Lowest level of an undecomino with free and hard walls

A B · · ·
C D E F ·
G H I J K

In the union of these 11 unit squares, a particle has the energy ∫|∇ψ|² + ∮αψ², so that ∂ψ/∂n + αψ = 0 on the boundary. Here α = ∞ (hard, ψ = 0) along the right of F; and α = 0 (free, or Neumann) on every other wall. Bound the lowest eigenvalue λ, in the continuum. How does λ respond to a change of one wall?

Bounds are rounded outwards (lower ones down, upper ones up). Gaps come from the printed bounds.

Along a straight run of squares, the energy per unit probability is at least the lowest level of an interval with the same length and end coefficients.

direction | runs | length | α at the ends | level ≥
along x | AB | 2 | 0, 0 | 0
along x | CDEF | 4 | 0, ∞ | 0.1542
along x | GHIJK | 5 | 0, 0 | 0
along y | ACG, BDH | 3 | 0, 0 | 0
along y | EI, FJ | 2 | 0, 0 | 0
along y | K | 1 | 0, 0 | 0

No square's two runs are cheaper than A's, so slicing gives only λ ≥ 0.

From above, try a piecewise bilinear ψ with these corner values:

20 19 19  ·  ·  ·
20 19 16  8  0  ·
19 18 14  8  0  3
19 18 14  8  4  2

Summed over A to K, ∫|∇ψ|² = (6 + 36 + 12 + 88 + 304 + 384 + 6 + 96 + 216 + 256 + 40)/6 = 722/3 and ∫ψ² = (13692 + 12006 + 13002 + 10144 + 4912 + 768 + 12324 + 9264 + 4464 + 1024 + 196)/36 = 20449/9. So λ ≤ 2166/20449 ≤ 0.1060.

Hersch's method gives each shared edge its own number p, and adds p∫ψ² over that edge to the energy on one side and −p∫ψ² on the other, which changes nothing in total. Each square then separates into intervals with these Robin coefficients at their ends (α at walls), and λ is at least the lowest square's level. The table gives each interval's two coefficients and its ground state, with rounded constants and coordinates measured within the square, and adds up the exact levels, each rounded down.

square | x ends: ground state | y ends: ground state | level ≥
A | (0, 0.05): cos(0.222x) | (0.03, 0): cos(0.172(1−y)) | 0.0491 + 0.0297 = 0.0788
B | (−0.05, 0): cosh(0.225(1−x)) | (0.13, 0): cos(0.353(1−y)) | −0.0509 + 0.1245 = 0.0736
C | (0, 0.08): cos(0.279x) | (0.03, −0.03): exp(0.03y) | 0.0779 − 0.0009 = 0.0770
D | (−0.08, 0.31): cos(0.436x + 0.18) | (0.02, −0.13): cosh(0.342y + 0.059) | 0.1904 − 0.1169 = 0.0735
E | (−0.31, 0.63): sin(0.336(1−x) + 0.49) | (−0.03, 0): cosh(0.174(1−y)) | 0.1125 − 0.0304 = 0.0821
F | (−0.63, ∞): sin(1.02(1−x)) | (−0.73, 0): cosh(0.973(1−y)) | 1.0313 − 0.9472 = 0.0841
G | (0, 0.11): cos(0.326x) | (0, −0.03): cosh(0.174y) | 0.1060 − 0.0304 = 0.0756
H | (−0.11, 0.24): cos(0.315x + 0.34) | (0, −0.02): cosh(0.142y) | 0.0992 − 0.0202 = 0.0790
I | (−0.24, 0.38): sin(0.216(1−x) + 0.52) | (0, 0.03): cos(0.172y) | 0.0466 + 0.0297 = 0.0763
J | (−0.38, −0.08): cosh(0.710(1−x) − 0.11) | (0, 0.73): cos(0.763y) | −0.5045 + 0.5824 = 0.0779
K | (0.08, 0): cos(0.279(1−x)) | (0, 0): 1 | 0.0779

Hence λ ≥ 0.0735, set by D. Subdividing tightens this. Each row below uses the optimal p on its grid for the lower bound, and Rayleigh–Ritz with piecewise biquadratic functions for the upper one. Graded parts grow as 1:3:5:… from both ends.

parts per side | numbers p | functions | lower | upper | gap/upper | time
1 | 14 | 58 | 0.0769 | 0.0982 | 22% | 8 ms
2 equal | 72 | 204 | 0.0835 | 0.0963 | 13% | 20 ms
4 graded | 320 | 760 | 0.0889 | 0.0944 | 5.8% | 40 ms
8 graded | 1344 | 2928 | 0.0913 | 0.0936 | 2.5% | 0.1 s
16 graded | 5504 | 11488 | 0.09231 | 0.09320 | 0.95% | 0.6 s

With a single wall changed, the same two methods give these enclosures of λ, for six of the eight walls.

wall | α | lower | upper
top of AB | 0 → ∞ | 0.3195 | 0.3243
right of K | 0 → ∞ | 0.09938 | 0.09986
right of B | 0 → ∞ | 0.2883 | 0.2969
top of EF | 0 → ∞ | 0.2315 | 0.2408
bottom of GHIJK | 0 → ∞ | 0.3687 | 0.3690
top of K | 0 → ∞ | 0.1009 | 0.1012